An exciton in a spherical nanocrystal with an ionized donor

An electron (1) and a hole (2) have the mass ratio m₂/m₁ = 9. In excitonic units, without image forces, H = −0.45∇₁² − 0.05∇₂² − 1/r₁ + 1/r₂ − 1/r₁₂, in the continuum ball r < 1, with ψ = 0 at its wall. Enclose E, the lowest L = 0 level.

Bounds are rounded outwards (lower ones, floors and orbital energies down, and upper ones and Ritz values up). Gaps and differences come from the printed numbers.

With T₁ and T₂ the kinetic terms, 0.3T₁ + 0.03T₂ − 1/r₁₂ is hydrogen-like with 1/μ = 0.273, so it's at least −μ/2 ≥ −1.84. The rest, with 0.7T₁ and 0.97T₂, has independent particles. Their orbitals, bounded by local energies and named as in hydrogen, put floors under the first levels. The last column is an estimate from above, from the largest basis below.
level | orbitals | their energies | floor | Ritz value
1 | 1s 1s | 0.46, 2.40 | 1.02 | 2.57
2 | 1s 2s | 0.46, 4.54 | 3.16 | 4.57
3 | 2p 2p | 4.47, 2.68 | 5.31 | 7.45
4 | 1s 3s | 0.46, 7.42 | 6.04 | 8.03
5 | 2p 3p | 4.47, 5.09 | 7.72 | 10.44
Given a floor ρ under level 2, Temple's inequality is E ≥ ⟨H⟩ − variance/(ρ − ⟨H⟩) for ⟨H⟩ < ρ. Lehmann's method optimizes it, and can use any later floor that exceeds the previous level's Ritz value, as at levels 2 and 3.

Let x₁, x₂ and x₁₂ be the distances in units of the radius. Trial functions are (1 − x₁)(1 − x₂) times a polynomial Q in them.
Q = 1 has, in the unit ball, ⟨−½∇₁²⟩ = 5, ⟨−½∇₂²⟩ = 5, ⟨1/x₁⟩ = 5/2, ⟨1/x₂⟩ = 5/2 and ⟨1/x₁₂⟩ = 25/14. In H these count 0.9, 0.1, −1, 1 and −1 times. So ⟨H⟩ ≈ 4.500 + 0.500 − 2.500 + 2.500 − 1.786, and E ≤ 3.22. That is above the floor 3.16, so Temple's bound is void.
Q = 2 − x₁ + 6x₂ − 2x₁₂ has ⟨−½∇₁²⟩ = 4983/932, ⟨−½∇₂²⟩ = 93357/14912, ⟨1/x₁⟩ = 41705/14912, ⟨1/x₂⟩ = 440/233 and ⟨1/x₁₂⟩ = 56147/29824. So ⟨H⟩ ≈ 4.8119 + 0.6261 − 2.7967 + 1.8884 − 1.8826, and E ≤ 2.65. With variance 1.688, Temple subtracts 1.688/0.5129: E ≥ −0.65, which is weaker than level 1's floor.
Q = 1 + 2x₁ + 25x₂ − 5x₁₂ − x₁² − 5x₁x₂ − 9x₂² − x₁x₁₂ − 4x₂x₁₂ + 3x₁₂² has ⟨−½∇₁²⟩ ≈ 5.23518, ⟨−½∇₂²⟩ ≈ 5.97587, ⟨1/x₁⟩ ≈ 2.75183, ⟨1/x₂⟩ ≈ 1.91681 and ⟨1/x₁₂⟩ ≈ 1.89151. So ⟨H⟩ ≈ 4.712 + 0.598 − 2.752 + 1.917 − 1.892, and E ≤ 2.59. With variance 0.3352, Temple subtracts 0.3352/0.577: E ≥ 2.00.

All Q up to a given degree, with gaps relative to ⟨1/r₁₂⟩ ≈ 1.92:
degree | functions | level whose floor is used | Lehmann lower | Ritz upper | relative gap | seconds, given the integrals
0 | 1 | – | no bound | 3.22 | – | 0.004
1 | 4 | 2 | 0.2 | 2.635 | 1.3 | 0.009
2 | 10 | 2 | 2.17 | 2.580 | 0.21 | 0.01
3 | 20 | 3 | 2.534 | 2.5684 | 0.018 | 0.01
4 | 35 | 3 | 2.5644 | 2.56710 | 0.0014 | 0.01
5 | 56 | 3 | 2.56646 | 2.566933 | 2.5e-4 | 0.01
7 | 120 | 3 | 2.566880 | 2.5669124 | 1.7e-5 | 0.02
9 | 220 | 3 | 2.5669064 | 2.5669120 | 2.9e-6 | 0.06
The first of these printed bounds to beat the floor 1.02 is at degree 2.

At degree 5, keeping only some powers of x₁₂, with the best Ritz value standing for E:
powers | functions | Lehmann | Ritz | E − Lehmann | Ritz − E
0 only | 21 | 1.78 | 2.68 | 0.79 | 0.11
0, 2, 4 | 34 | 2.04 | 2.586 | 0.53 | 0.019
0, 1 | 36 | 2.46 | 2.5762 | 0.11 | 0.0093

The best function's kinetic energies are 4.740 and 0.6183, and the central charge contributes −2.750 and 1.878 (uncertified). As the radius varies:
radius | lower | upper
0.6 | 10.0660 | 10.0661
0.8 | 4.8602 | 4.8603
1 | 2.5669 | 2.5670
1.2 | 1.3848 | 1.3849